Two-sided Dirac bounds for a muon bound to an exponential Nd nucleus

In the continuum in three dimensions (ħ = c = 1, unit mass), the radial Dirac equations are G′ + κG/r = (1 + E − V)F and F′ − κF/r = (1 − E + V)G, with V = −0.438[1/r − (1/r + 0.66)e^(−1.32r)]. This models a fixed nucleus with Z = 60, with rounded parameters and no other forces, and mc² is taken as 105.7 MeV. Bound the lowest level above −1 for κ = −3 (3d5/2), κ = 2 (3d3/2) and κ = −4 (4f7/2). Errors are relative to the binding energy 1 − E.

Bounds are rounded outwards (lower ones down, upper ones up). Errors come from the printed numbers.

Eliminating F shows that Q = ∫[(G′ + κG/r)²/(1 + E − V) + (1 − E + V)G²] dr vanishes on an eigenfunction. Its denominator is positive for E > −1, as V ≤ 0. Completing the square with any guess y(r) for −F/G gives Q ≥ ∫(1 + y²)(L − E)G² dr, where L = V + (1 − y² + y′ − 2κy/r)/(1 + y²). So E ≥ inf L. Since Q falls as E rises, any G with Q < 0 at a trial energy under 1 puts a level below it (Talman's minimax). Averages are taken in G². From a simple start, and with coefficients from convex optimization, each step adds the term that does best and can be rounded and proved in interval arithmetic, with near ties going to the shorter formula. A few of the others, picked by rank, are compared with it, using unrounded and uncertified optima. The tables give L at a few radii, the lower bound's error, and the time to round and prove it. Errors are measured from the middle of a validated node count's interval.

Take κ = −3 (3d5/2). As V ≥ −0.438/r, E ≥ √(1 − (0.438/3)²) ≥ 0.9892845 (0.027%).
1. With y = 0.073393, y′ + 6y/r = 0.440358/r and L ≥ 0.9892845, tightest at r ≈ 14.
A node count gives 0.989287437 < E < 0.989287439.
step | L(8) | L(15) | L(23) | L(33) | L(50) | error | time
1 | 0.9892934 | 0.9892846 | 0.9892846 | 0.9892846 | 0.9892846 | 0.027% | 20 ms
G = r³ e^(−0.15r) has ⟨V⟩ ≈ −0.021896958 and ⟨0.15²/(1.9892908 − V)⟩ ≈ 0.011187680, whose sum is below −0.0107092, so E ≤ 0.9892908 (0.031%). G = r^2.99 e^(−0.147r) has ⟨V⟩ ≈ −0.0215309751 and ⟨(0.01/r + 0.147)²/(1.9892876 − V)⟩ ≈ 0.0108184881, whose sum is below −0.0107124, so E ≤ 0.9892876 (0.0015%). The Schrödinger equation gives about 0.9893446, rest mass included, which these bounds exclude even without the node count.

Take κ = 2 (3d3/2).
1. With y = −2.19/r + 0.063, y′ − 4y/r = 10.95/r² − 0.252/r and L ≥ 0.98852, tightest at r ≈ 19.
2. Adding 1/(1 + r) removes 99% of the error. That gain would be 99.6% as large with r/(2 + r). With y = −1.77/r + 0.07379 − 0.7371/(1 + r), y′ − 4y/r = 8.85/r² − 0.29516/r + 0.7371(4 + 5r)/(r(1 + r)²) and L ≥ 0.9891688, tightest at r ≈ 20 and ∞.
3. Adding e^(−r) removes 76% of the error. That gain would be 53% as large with r e^(−r). With y = −1.785/r + 0.073782 − 0.72166/(1 + r) − 0.15e^(−r), y′ − 4y/r = 8.925/r² − 0.295128/r + 0.72166(4 + 5r)/(r(1 + r)²) + 0.15(4 + r)e^(−r)/r and L ≥ 0.98917131, tightest at r ≈ 8.5, 22 and ∞.
A node count gives 0.989172116 < E < 0.989172117.
step | L(8) | L(14) | L(22) | L(33) | L(50) | error | time
1 | 0.99386 | 0.98895 | 0.98858 | 0.98912 | 0.98984 | 6.0% | 80 ms
2 | 0.9891730 | 0.9891708 | 0.9891690 | 0.9891705 | 0.9891716 | 0.031% | 0.3 s
3 | 0.98917176 | 0.98917254 | 0.98917132 | 0.98917192 | 0.98917263 | 0.0074% | 0.4 s
G = r³ e^(−0.15r) has ⟨V⟩ ≈ −0.021896958 and ⟨(5/r − 0.15)²/(1.9891735 − V)⟩ ≈ 0.011070376, whose sum is below −0.0108265, so E ≤ 0.9891735 (0.013%). G = r^2.94 e^(−0.147r) has ⟨V⟩ ≈ −0.02189665880 and ⟨(4.94/r − 0.147)²/(1.9891722 − V)⟩ ≈ 0.01106884953, whose sum is below −0.0108278, so E ≤ 0.9891722 (0.00077%).

Take κ = −4 (4f7/2). As V ≥ −0.438/r, E ≥ √(1 − (0.438/4)²) ≥ 0.9939867956 (0.00016%).
1. With y = 0.0549151, y′ + 8y/r = 0.4393208/r and L ≥ 0.993986793, tightest at r ≈ 16.
A node count gives 0.9939868054 < E < 0.9939868055.
step | L(20) | L(27) | L(39) | L(55) | L(80) | error | time
1 | 0.993986794 | 0.993986795 | 0.993986796 | 0.993986796 | 0.993986797 | 0.00021% | 30 ms
G = r⁴ e^(−0.11r) has ⟨V⟩ ≈ −0.01204499075 and ⟨0.11²/(1.99398685 − V)⟩ ≈ 0.00603183949, whose sum is below −0.00601315, so E ≤ 0.99398685 (0.00074%). G = r^3.96 e^(−0.109r) has ⟨V⟩ ≈ −0.01205605050 and ⟨(0.04/r + 0.109)²/(1.99398683 − V)⟩ ≈ 0.00604287193, whose sum is below −0.00601317, so E ≤ 0.99398683 (0.00041%).

Without the node counts, the best bounds above put E(2) − E(−3) between −0.01230 and −0.01187 MeV, which fixes the sign of this spin–orbit splitting, and E(−4) − E(2) between 0.508902 and 0.509001 MeV.